Random isotopes in a harmonic edge-centred diamond lattice: the zero-point energy

Atoms of mass 1 on the infinite edge-centred diamond lattice (a B site divides each bond of a diamond lattice of A sites) have one displacement x each. An A site (1/3 of all) has 4 neighbours, and a B site has 2 neighbours. A bond costs ½K(x_i − x_j)², with K = 1. Independently, with probability 3/4, each B atom has its mass multiplied by 1/4.
Bound the quantum ground-state energy per atom, e, with ħ = 1.

Bounds and ranges, including those in percent, are rounded outwards (lower ends down, upper ends up). Gaps and other percentages come from the printed bounds.

Let ξ = 1 or 4 be the factor on a B atom's inverse mass, so that ξ_k = ⟨ξᵏ⟩ = 13/4, 49/4, 193/4, 769/4. With D the force-constant matrix in mass-weighted coordinates, e = ½ tr √D per atom. This is 0.757788 to 0.757887 if every ξ = 1, and 1.209738 to 1.209884 if every ξ = 4. It is jointly concave in the ξ's and, as a trace norm, jointly convex in their square roots. By Jensen's inequality, the uniform crystal with ξ = 13/4 gives e ≤ 1.1198, and that with ξ = 49/16 = ⟨√ξ⟩² gives e ≥ 1.0955. With Φ the force constants, D has the spectrum of D′ = √Φ M⁻¹ √Φ, which is linear in the ξ's. Raising one ξ lowers D′^(−1/2), and with it the slope of e in any other, so e is also concave in the probability. Two pure domains thus give e ≥ 1/4 × 0.757788 + 3/4 × 1.209738 ≥ 1.0967.

At most μ₀ = 1 mode per atom can have ω > 0. The moments μ_k = tr Dᵏ per atom are sums over closed walks on the atoms. Staying has the weight 4/m on A and 2/m on B, and stepping along a bond −K/m. Using one B atom j times brings a factor ξ_j:
μ₁ = 4/3 + (4/3)ξ₁ = 17/3
μ₂ = 16/3 + (8/3)ξ₁ + (8/3)ξ₂ = 140/3
μ₃ = 64/3 + 16ξ₁ + 8ξ₂ + (16/3)ξ₃ = 1286/3
μ₄ = 256/3 + (256/3)ξ₁ + 48ξ₂ + 8ξ₁² + (64/3)ξ₃ + (32/3)ξ₄ = 24691/6

Now 2e sums ω over the modes, and μ_k sums ω²ᵏ. By Hölder's inequality, e ≤ ½√(μ₀μ₁) ≤ 1.1903 and e ≥ ½√(μ₁³/μ₂) ≥ 0.9873. Polynomials that are nonnegative for ω ≥ 0 and have no odd power beyond ω, summed over the modes, do better:
(ω − 1.5)²(ω − 3)²(ω² + 9ω + 24.75) = ω⁶ − 27ω⁴ + 379.6875ω² − 820.125ω + 501.1875 ≥ 0, so 1640.25e ≤ 501.1875μ₀ + 379.6875μ₁ − 27μ₂ + μ₃, or e ≤ 1.1105.
ω(ω − 2)²(ω − 3)²(31ω³ + 310ω² + 1111ω + 1500) = 31ω⁸ − 842ω⁶ + 8623ω⁴ − 50004ω² + 54000ω ≥ 0, so 108000e ≥ 50004μ₁ − 8623μ₂ + 842μ₃ − 31μ₄, or e ≥ 1.0584.

Such polynomials with n double roots need the moments up to μ_2n, and the best roots are Gauss nodes. The moments are exact, from an expansion in the fluctuations of ξ with the listed number of terms.
n | μ_2n/μ_(2n−1) | terms | e ≥ | e ≤ | gap/upper bound | seconds from n − 1 to n
2 | 9.60 | 25 | 1.062 | 1.110 | 4.3% | 0.001
3 | 10.0 | 79 | 1.0823 | 1.1017 | 1.8% | 0.001
4 | 10.3 | 238 | 1.0903 | 1.0985 | 0.75% | 0.003
5 | 10.5 | 682 | 1.0933 | 1.0979 | 0.42% | 0.003
6 | 10.7 | 1933 | 1.09521 | 1.09743 | 0.20% | 0.006
8 | 10.9 | 15052 | 1.09633 | 1.09719 | 0.078% | 0.04
10 | 11.0 | 114216 | 1.09669 | 1.09711 | 0.038% | 0.4
12 | 11.1 | 859888 | 1.096854 | 1.097073 | 0.020% | 4
13 | 11.2 | 2350918 | 1.096894 | 1.097063 | 0.015% | 13
In all, 1.096894 ≤ e ≤ 1.097063.

The random mixture lies 0.0008% to 0.0285% above two pure domains, so zero-point motion strictly favours demixing. At other probabilities, with n = 12 or the domains for the lower bound:
probability | μ₁ | μ₂ | e ≥ | e ≤ | excess over domains
0.1 | 46/15 | 232/15 | 0.802983 (domains) | 0.803197 | at most 0.027%
0.25 | 11/3 | 68/3 | 0.87077 (domains) | 0.87109 | at most 0.037%
0.5 | 14/3 | 104/3 | 0.983847 | 0.984137 | at most 0.039%
0.9 | 94/15 | 808/15 | 1.164602 | 1.164775 | at most 0.020%